Beyond T2 with three-electron density matrices: H₂BPH⁻ with P–H3 at 1.7 Å, (8e, 7o)

The model geometry is planar Cs, with these bond lengths in Å: B–P 1.82; B–H1 1.23; B–H2 1.22; P–H3 1.44. Angles: H1–B–P 119°, H2–B–P 125°, H3–P–B 99°. Dihedral: H1–B–P–H3 180°. From there P–H3 is set to 1.7 Å, the pieces moving rigidly. H is the Coulomb Hamiltonian of 8 electrons in the 7 natural orbitals of a ¹A′ CASSCF/cc-pVDZ solution, with 8 inner orbitals (7 a′, 1 a″) kept full. This finite model is defined by its integrals in double precision, and its lower bounds say nothing about the continuum.

Orbitals (Cs labels; main atomic weights):
1 (a′): mainly s; P 3s 74%, B 2p 14%
2 (a′): σ(B–P); P 3p 67%, B 2p 18%
3 (a′): σ(P–H3); H3 1s 53%, P 3p 44%
4 (a″): π(B–P); P 3p 70%, B 2p 29%
5 (a″): π*(B–P); B 2p 62%, P 3p 29%
6 (a′): σ*(P–H3); P 3p 53%, H3 1s 43%
7 (a′): σ*(B–P); P 3p 30%, B 2p 23%, B 2s 21%, non-valence 13%

The determinant Φ with occupations |2222000⟩ lies at −367.1355 hartree. E is H's lowest singlet eigenvalue, in millihartree (mEh) from there, and −E will be called the correlation energy. How much of the gap that the two-electron conditions leave do the four three-electron conditions close, and which of them matter?

Energy bounds are rounded outwards (lower ones down, upper ones up). The gaps and percentages that follow come from the printed numbers, except the last sentence's shares, which are rounded to add up to 100%.

⟨H⟩ is linear in the one- and two-electron density matrices (the moments), so its minimum under conditions that every state obeys is a lower bound, here certified in interval arithmetic. The minimizing moments are called the optimum. With annihilators a, occupations n = a†a and their total N, ⟨B†B⟩ ≥ 0 for any linear combination B of monomials aa (D), a†a† (Q) or a†a (G). For aaa (T1) or a†aa (T2), the three-electron terms cancel in ⟨B†B + BB†⟩ ≥ 0. The moments are spin-invariant, and obey the sum rules ⟨X(N − 8)⟩ = ⟨XS_z⟩ = 0 for X = 1 or a†a.

Full CI (260 ¹A′ functions) gives a state Ψ with the leading weights |2222000⟩ 0.934, |2202020⟩ 0.021, |2220200⟩ 0.018, |2121101⟩ 0.010, |2022002⟩ 0.0041, |2022200⟩ 0.0018. Ψ proves E ≤ −62.8365 and is numerically exact, so a lower bound's gap to that is its own slack. With two-electron moments alone:
conditions | E ≥ | gap | gap over −E | seconds
DQG | −70.55 | 7.7135 | 12% | 0.2
DQG+T1 | −65.94 | 3.1035 | 4.9% | 0.4
DQG+T1+T2 | −63.051 | 0.2145 | 0.34% | 2.7

T1 and T2 each ask only that a sum of two squares be positive. With three-electron moments as further unknowns, each square can be held positive alone: ⟨B†B⟩ ≥ 0 for B of type aaa (D3) and a†a†a† (Q3), which add up to T1, and a†aa (E3) and a†a†a (F3), which add up to T2. The sum rules, now also with X = a†a†aa, tie the 56 electron triples to the 28 pairs. The unknowns grow from 365 to 3,903, and the new conditions are matrices of these sizes, by spatial symmetry.
operators | a′ | a″
D3, Q3, spin 1/2 | 60 | 52
D3, Q3, spin 3/2 | 15 | 20
E3, F3, spin 1/2 | 185 | 158
E3, F3, spin 3/2 | 75 | 72

Each line below adds some of them to DQG+T1+T2. An eigenvalue is the least value of a condition's mean square over B with coefficients of norm 1, and the last column has those below −10⁻⁵ of the conditions left out, at the optimum found. That optimum is uncertified. Its three-electron moments do not enter ⟨H⟩ and need not be unique, so one violated inequality can sometimes be mended at no cost, even where the whole condition cannot.
added | E ≥ | gap over −E | share of the DQG+T1+T2 gap closed | seconds | eigenvalues
D3 and Q3 | −63.051 | 0.34% | 0% | 77 | E3 −0.0024, F3 −0.0027
E3 | −62.9312 | 0.15% | 56% | 62 | Q3 −0.00076, F3 −0.0011
F3 | −62.8786 | 0.067% | 80% | 64 | D3 −0.00043, Q3 −0.00002, E3 −0.00068
E3 and F3 | −62.8473 | 0.017% | 95% | 85 | –
all four | −62.8466 | 0.016% | 95% | 84 | –

With D3 and Q3, the optimum violates F3, for example on orbitals 1 [mainly s], 3 [σ(P–H3)], 4 [π(B–P)], 5 [π*(B–P)], 6 [σ*(P–H3)] and 7 [σ*(B–P)]. Take B₁ = a†₃↑a†₇↑a₆↓, B₂ = a†₃↑a†₇↑a₇↓ and B₃ = a†₁↑a†₄↑a₅↓.
rounded mean of | Ψ | optimum
B₁†B₁ = (1−n₃↑)n₆↓(1−n₇↑) = n₆↓ − n₃↑n₆↓ − n₆↓n₇↑ + n₃↑n₆↓n₇↑ | 0.02215 | 0.02225
B₂†B₂ = (1−n₃↑)(1−n₇↑)n₇↓ | 0.00062 | 0.00046
B₃†B₃ = (1−n₁↑)(1−n₄↑)n₅↓ | 0.00006 | 0.00004
B₁†B₂ = (1−n₃↑)(1−n₇↑)a†₆↓a₇↓ | −0.00256 | −0.00260
B₁†B₃ = a†₆↓a₇↑a₃↑a†₁↑a†₄↑a₅↓ = −a†₁↑a†₄↑a†₆↓a₇↑a₅↓a₃↑ | −0.00006 | −0.00017
B₂†B₃ = a†₇↓a₇↑a₃↑a†₁↑a†₄↑a₅↓ = −a†₁↑a†₄↑a†₇↓a₇↑a₅↓a₃↑ | 0.00000 | −0.00018
For B = B₁ + 5B₂ + 7B₃, the last column gives ⟨B†B⟩ = 0.02225 + 25×0.00046 + 49×0.00004 − 10×0.00260 − 14×0.00017 − 70×0.00018 = −0.00527, against 0.01415 in Ψ. T2 lets this pass, because the optimum's ⟨BB†⟩ is about 47, which makes up for it. Imposing this 3×3 block alone gains next to nothing.

With E3, the optimum violates F3, for example on orbitals 1 [mainly s], 2 [σ(B–P)], 3 [σ(P–H3)], 4 [π(B–P)], 5 [π*(B–P)] and 7 [σ*(B–P)]. Take B₁ = a†₅↑a†₇↑a₃↓, B₂ = a†₂↑a†₄↑a₃↓ and B₃ = a†₁↑a†₃↑a₄↓.
rounded mean of | Ψ | optimum
B₁†B₁ = n₃↓(1−n₅↑)(1−n₇↑) = n₃↓ − n₃↓n₅↑ − n₃↓n₇↑ + n₃↓n₅↑n₇↑ | 0.93905 | 0.93881
B₂†B₂ = (1−n₂↑)n₃↓(1−n₄↑) | 0.00265 | 0.00271
B₃†B₃ = (1−n₁↑)(1−n₃↑)n₄↓ | 0.00004 | 0.00011
B₁†B₂ = n₃↓a†₂↑a†₄↑a₇↑a₅↑ | 0.04600 | 0.04622
B₁†B₃ = a†₃↓a₇↑a₅↑a†₁↑a†₃↑a₄↓ = a†₁↑a†₃↑a†₃↓a₇↑a₅↑a₄↓ | −0.00001 | 0.00000
B₂†B₃ = a†₃↓a₄↑a₂↑a†₁↑a†₃↑a₄↓ = a†₁↑a†₃↑a†₃↓a₄↓a₄↑a₂↑ | −0.00001 | 0.00058
For B = B₁ − 15B₂ + 20B₃, the last column gives ⟨B†B⟩ = 0.93881 + 225×0.00271 + 400×0.00011 − 30×0.04622 + 40×0.00000 − 600×0.00058 = −0.14204, against 0.17690 in Ψ. T2 lets this pass, because the optimum's ⟨BB†⟩ is about 15, which makes up for it. Imposing this 3×3 block alone gains next to nothing.

The optima can be compared with Ψ. In this selection, n with no arrow counts both spins, and S is an orbital's spin.
rounded mean of | Ψ | all four | DQG+T1+T2 | DQG
n₁ | 1.993 | 1.993 | 1.993 | 1.986
n₂ | 1.972 | 1.972 | 1.972 | 1.967
n₃ | 1.952 | 1.952 | 1.952 | 1.948
n₄ | 1.948 | 1.948 | 1.947 | 1.938
n₅ | 0.057 | 0.057 | 0.057 | 0.073
n₆ | 0.052 | 0.052 | 0.052 | 0.057
n₇ | 0.027 | 0.027 | 0.027 | 0.030
a†₆↑a†₆↓a₃↓a₃↑ | −0.147 | −0.147 | −0.147 | −0.149
a†₅↑a†₅↓a₄↓a₄↑ | −0.133 | −0.133 | −0.133 | −0.139
a†₇↑a†₇↓a₂↓a₂↑ | −0.066 | −0.066 | −0.067 | −0.073
S₄·S₅ | −0.008 | −0.008 | −0.008 | −0.006
S₂·S₇ | −0.008 | −0.008 | −0.008 | −0.008

So −62.8466 ≤ E ≤ −62.8365. The three-electron conditions divide the gap by about 0.2145/0.0101 = 21, for 31 times the run time. What is left is the sum of the certificate's squares in Ψ. In the one found, before rounding, F3 holds 57%, E3 holds 37% and Q3 holds 6%.